Temple's bound by hand for the lowest Pᵉ level of charges −3, −1, +12 with masses 2, 1, ∞

Particles 1, 2 and 3 have charges −3, −1, +12 and masses 2, 1, ∞, and move in continuous space. With ħ = 1,
H = p₁²/4 + p₂²/2 − 36/r₁ − 12/r₂ + 3/r₁₂,
where r₁ and r₂ are measured from particle 3.
The Pᵉ sector has L = 1 and even parity. It has no s orbitals, so its continuum starts at E∞ = −324, the 2p energy of the pair (1, 3). Enclose its lowest level E₁ with a single exponential, relative to the binding energy B = E∞ − E₁.

Bounds are rounded outwards (lower ones down, upper ones up). Gaps and the final percentages come from the printed numbers.

The next level. Removing the positive term 3/r₁₂ lowers the first levels to −342 (2p2p), −332 (2p3p) and −328.5 (2p4p). On 2p2p and 2p3p, r₁₂ has the matrix D ≈ [0.42349, −0.14581; −0.14581, 1.0447], and by Cauchy–Schwarz 1/r₁₂ is at least the operator that is D⁻¹ on them and 0 elsewhere (Bazley's projection). Adding 3D⁻¹ to their energies gives [−334.5584, 1.0386; 1.0386, −328.9834], with eigenvalues −334.746 and −328.796. 2p4p and the higher states stay put, so, rounding down, E₂ ≥ −328.8. With no level in between, (H − E₁)(H + 328.8) ≥ 0, which is Temple's E₁ ≥ ⟨H⟩ − σ²/(−328.8 − ⟨H⟩) for a state with ⟨H⟩ < −328.8 and variance σ².

An uncorrelated function. Take φ = A exp(−36r₁ − 4.6r₂), with wⱼ = xⱼ + iyⱼ, A = w₁z₂ − z₁w₂ and θᵢ the angle at particle i:
Hφ/φ = −334.58 − 2.8/r₂ + 3/r₁₂.
Here ⟨1/r₂⟩ = 2.3 and ⟨1/r₁₂⟩ ≈ 2.26488, so ⟨H⟩ ≈ −334.5800 − 6.4400 + 6.7946 = −334.2254, which rounds up to −334.225. Also ⟨1/r₁₂²⟩ ≈ 6.75920, ⟨1/r₂²⟩ = 529/75 and ⟨1/(r₂r₁₂)⟩ ≈ 6.80904. The covariances of 1/r₂ and 1/r₁₂ are
[1.7633, 1.5998; 1.5998, 1.6295].
Weighted by the coefficients in Hφ/φ, the diagonal gives 13.824 + 14.666 and the cross terms −26.877, so σ² ≈ 1.613. Subtracting 1.613/5.425 gives −334.523 ≤ E₁ ≤ −334.225.

A correlated function. Take φ = A exp(−36r₁ − 4.6r₂ + 0.1r₁₂):
Hφ/φ = −334.5875 − 2.8/r₂ + 2.7/r₁₂ + 1.8 cos θ₁ + 0.46 cos θ₂.
Here ⟨1/r₂⟩ ≈ 2.250733, ⟨1/r₁₂⟩ ≈ 2.216297, ⟨cos θ₁⟩ ≈ 0.1259054 and ⟨cos θ₂⟩ ≈ 0.9853466, so ⟨H⟩ ≈ −334.58750 − 6.30205 + 5.98400 + 0.22663 + 0.45326 = −334.22566, which rounds up to −334.2256. The covariances of 1/r₂, 1/r₁₂, cos θ₁ and cos θ₂ are
[1.690, 1.536, 0.08535, −0.02637; 1.536, 1.561, −0.003164, −0.02476; 0.08535, −0.003164, 0.1975, −0.001376; −0.02637, −0.02476, −0.001376, 0.001070].
Weighted by the coefficients in Hφ/φ, the diagonal gives 13.25 + 11.38 + 0.64 + 0.0002 and the cross terms −24.11, so σ² ≈ 1.16. Subtracting 1.16/5.4256 gives −334.440 ≤ E₁ ≤ −334.2256.

For scale, a separate calculation with 111 Hylleraas terms gives −334.230719 ≤ E₁ ≤ −334.230700, whose upper end gives B ≈ 10.2. These are several choices of exp(−αr₁ − βr₂ + γr₁₂), some tuned on a coarse grid:
choice | α, β, γ | E₁ ≤ | σ² | E₁ ≥ | gap/B
hydrogenic | 36, 6, 0 | −333.225 | 23.86 | −338.62 | 0.53
tuned for ⟨H⟩ at γ = 0 | 36, 4.6, 0 | −334.225 | 1.613 | −334.523 | 0.029
tuned for Temple at γ = 0 | 36, 4.6, 0 | −334.225 | 1.613 | −334.523 | 0.029
tuned for ⟨H⟩ | 36, 4.6, 0.05 | −334.227 | 1.18 | −334.445 | 0.021
tuned for Temple | 36, 4.6, 0.1 | −334.2256 | 1.16 | −334.440 | 0.021
exact cusps | 36, 6, 1 | −333.911 | 62.9 | −346.3 | 1.2

One more term, ψ = (1 + t f) A exp(−36r₁ − 4.6r₂ + 0.1r₁₂), with t chosen for the lower bound:
f | t | E₁ ≤ | σ² | E₁ ≥ | gap/B
r₁₂ | −0.022 | −334.2269 | 1.114 | −334.433 | 0.020
r₁₂² | −0.038 | −334.227 | 0.997 | −334.411 | 0.018
r₁r₂ cos θ₃ | 0.083 | −334.226 | 0.985 | −334.408 | 0.018
r₂ | −0.095 | −334.227 | 1.116 | −334.433 | 0.020
The table leaves out f = (r₁ − r₂)², r₁r₂, r₁, r₂² and (r₁₂ − r₂), each of which removes under 3% of the lower bound's error. For f = r₁r₂ cos θ₃, in Lehmann's form, E₁ ≥ −328.8 + ‖(H + 328.8)ψ‖²/⟨ψ|H + 328.8|ψ⟩ ≈ −328.8 − (30.60 − 4.062t + 24.26t²)/(5.426 + 0.01243t − 0.09318t²), which at t = 0.083 is at least −334.408.

Measured from −334.230700, that function's upper bound is 0.046% of B higher and its lower bound 1.7% lower, against 76% without repulsion. Bazley's small matrix itself gives E₁ ≥ −334.75, which is 5.1% lower.